A moment bootstrap for the Hubbard model on the three-leg ladder at n = 1

Spin-½ electrons move on an infinite one-dimensional lattice with sites A, B and C in each cell. Each cell's bonds, with the far end's cell offset in brackets, are of three types:
  α (legs): A–A(1), C–C(1)
  β (legs): B–B(1)
  γ (rungs): A–B, B–C
Coordination numbers are 3 for A and C, and 4 for B.

  H = −Σ_bonds t T_ij + Σ_sites (U/2) q_i²,

with T_ij = Σ_σ (c†_iσ c_jσ + h.c.) and q_i = n_i − 1. Here t = 1 and U = 3. There is n = 1 electron per site, and e is the ground-state energy per site. Which families of operators raise the lower bound on e most?

Bounds on e are rounded outwards (lower ones down, upper ones up). Gaps and percentages come from the rounded bounds.

For any operators O_a, the matrix ⟨O_a† O_b⟩ is positive semidefinite. The expectation values (moments) of a ground state averaged over the symmetries of H, particle–hole included, obey this. So the least energy of all symmetric moments that do, and that have the given density, is a lower bound, which a sum of squares certifies. Sites are named by position, so B1 is site B of cell 1. The equations of motion
  [c↑(A1), H] = −[c↑(A0) + c↑(B1) + c↑(A2)] + 3(n↓(A1) − ½) c↑(A1),
  [c↑(B1), H] = −[c↑(B0) + c↑(A1) + c↑(C1) + c↑(B2)] + 3(n↓(B1) − ½) c↑(B1)
suggest which O to try.

Positive density matrices on single bonds, kept throughout, give e ≥ −2.6667. At that optimum the amplitudes g = ⟨c†_i↑ c_j↑⟩ around site B have Σg² = 4 × 0.4878² ≈ 0.952, above Pauli's limit ⟨n↑⟩(1 − ⟨n↑⟩) = 0.500 × 0.500 ≈ 0.250. Operators are taken from windows: those of radius 0 to 3, counted in bonds, around the sites A0 B0 hold 2, 7, 13 and 19 sites. Taking as O every c_i and c†_i in the largest window gives −1.4182. That optimum has Σg² = 2 × 0.206² + 2 × 0.204² ≈ 0.168. The site is empty, spin up, spin down or doubly occupied with probabilities 0.022, 0.478, 0.478 and 0.022, for which Cauchy–Schwarz allows 0.478(√0.022 + √0.022)² ≈ 0.042, so no state has these moments. Adding b_iσ = (2n_i,−σ − 1)c_iσ gives −1.0163. With windows of radius 0, 1, 2 and 3 this bound is −2.6667, −1.1791, −1.0398 and −1.0163.

Upper bounds come from trial states. Uncorrelated sites, filled at random so as to minimize just the on-site terms, have energy 0. A Hartree–Fock state in a doubled cell (local spins up to 0.30, hardly any net spin) gives e ≤ −0.8264. Matrix-product states of bond dimension 16, 40 and 100 give e ≤ −0.7833, −0.8507 and −0.8770. A gap is the distance from a lower bound to −0.8770, relative to the energy 0.8770 gained over the uncorrelated sites.

Each round now tries every remaining family and keeps the best. One-site operators fill the window of radius 2, and the others that of radius 1, which has 8 bonds. Here a pair i, j is a bond; a triple i, j, k is any three connected sites; l is two bonds from i; S is the spin. Adjoints and all spin components are included. The 4-site ρ is the density matrix of the sites A0 B0 A1 B1. A ground state also has ⟨[H, O]⟩ = 0, which is tried for number-conserving O of low degree whose equation needs no new moments. Trials above a size limit were skipped. Each entry is the rise of the rounded lower bound, in percent of the distance 0.1393 from −1.0163 to the upper bound, and 0 stands for anything under 0.05.
family | new moments at first | round 1 | round 2 | round 3 | round 4 | round 5 | round 6
{n_i, n_i², S_i, c†_i c_j} | 108 | 0 | 0 | 0 | 0.1 | 0.2 | 0.1
{c_i c_i, c_i c_j} | 40 | 0 | 0 | 0 | 0 | 0.1 | 0.1
q_i c_j | 81 | 4.2 | 0.5 | 0.6 | 0.3 | not tried | not tried
S_i c_j | 95 | 26.6 | kept | kept | kept | kept | kept
c†_i c_j c_j | 79 | 1.2 | 0.3 | 0.3 | 0.4 | not tried | not tried
S_i b_j | 95 | 8.4 | 2.3 | 4.5 | kept | kept | kept
q_i b_j | 81 | 4.4 | 0.1 | 0.4 | 0.1 | not tried | not tried
c†_i c_j c_k | 649 | 2.5 | 3.7 | 2.9 | 3.4 | kept | kept
c_i c_j c_k | 137 | 0 | 0 | 0 | 0 | 0.1 | 0.1
c_i c_l | 42 | 0 | 0 | 0 | 0 | 0 | 0
q_i c_l | 113 | 2.7 | 0.9 | 0.9 | 1.2 | not tried | not tried
S_i c_l | 147 | 17.0 | 7.6 | kept | kept | kept | kept
4-site ρ | 260 | 0 | 1.1 | 0.1 | 1.0 | not tried | not tried
⟨[H, O]⟩ = 0 | 0 | 1.0 | 0.1 | 0.4 | 0.4 | 0.4 | kept
Most of what S_i b_j offered in round 1 is also supplied by S_i c_j.

In the ladder each row adds to those above it. The last columns are some uncertified means at one optimum. Sums and limits use their unrounded values.
added | moments | largest matrix | seconds for this solve alone | lower bound | gap | q_i² on A and C | T_ij on α | T_ij on β | T_ij on γ | S_i·S_j on γ | Σg² | its Cauchy–Schwarz limit
bonds only | 20 | 4 | <0.1 | −2.6667 | 204% | 0.390 | 1.951 | 1.951 | 1.951 | −0.457 | 0.952 | 0.238
c_i | 30 | 19 | <0.1 | −1.4182 | 62% | 0.074 | 1.045 | 0.824 | 0.814 | −0.695 | 0.168 | 0.042
b_i | 55 | 38 | <0.1 | −1.0163 | 16% | 0.233 | 0.952 | 0.775 | 0.707 | −0.345 | 0.138 | 0.178
S_i c_j | 150 | 54 | <0.1 | −0.9792 | 12% | 0.266 | 0.985 | 0.837 | 0.673 | −0.156 | 0.144 | 0.201
S_i c_l | 316 | 72 | 0.1 | −0.9686 | 10% | 0.270 | 1.001 | 0.863 | 0.638 | −0.121 | 0.144 | 0.203
S_i b_j | 506 | 88 | 0.3 | −0.9623 | 9.7% | 0.277 | 0.998 | 0.849 | 0.650 | −0.124 | 0.143 | 0.204
c†_i c_j c_k | 1532 | 166 | 3 | −0.9575 | 9.2% | 0.279 | 1.000 | 0.851 | 0.646 | −0.120 | 0.143 | 0.206
⟨[H, O]⟩ = 0 | 1532 | 166 | 3 | −0.9569 | 9.1% | 0.281 | 1.006 | 0.842 | 0.645 | −0.121 | 0.141 | 0.204
{n_i, n_i², S_i, c†_i c_j} | 1578 | 166 | 3 | −0.9567 | 9.1% | 0.281 | 1.007 | 0.844 | 0.644 | −0.121 | 0.141 | 0.205
A spin with four neighbours has Σ_j S_i·S_j ≥ −1.5. In the row 'b_i', site B holds a spin with probability 0.769, which allows −1.154, yet the sum is −1.421. The later rows respect this to 0.01 at that site.

From the bound −0.9567 after round 6, leaving out c_i costs 0.1648; b_i costs 0.0780; S_i c_l costs 0.0129; S_i c_j costs 0.0072; S_i b_j costs 0.0058; c†_i c_j c_k costs 0.0042; ⟨[H, O]⟩ = 0 costs 0.0005; {n_i, n_i², S_i, c†_i c_j} costs 0.0002.

The gap 0.0797 of the best bound splits among the terms of H by the difference of their uncertified means:
term | coefficient per site | mean in the bound | in the best trial state | part of the gap
q_i² on A and C | 1 | 0.2815 | 0.2777 | −0.004
q_i² on B | 0.5 | 0.2872 | 0.2887 | 0.001
T_ij on α bonds | −2/3 | 1.0069 | 0.8916 | 0.077
T_ij on β bonds | −1/3 | 0.8437 | 0.7147 | 0.043
T_ij on γ bonds | −2/3 | 0.6438 | 0.6997 | −0.037

Result: −0.9567 ≤ e ≤ −0.8770, a gap of 9.1%. The best mean-field energy found, −0.8264, is too high by 0.0506 to 0.1303.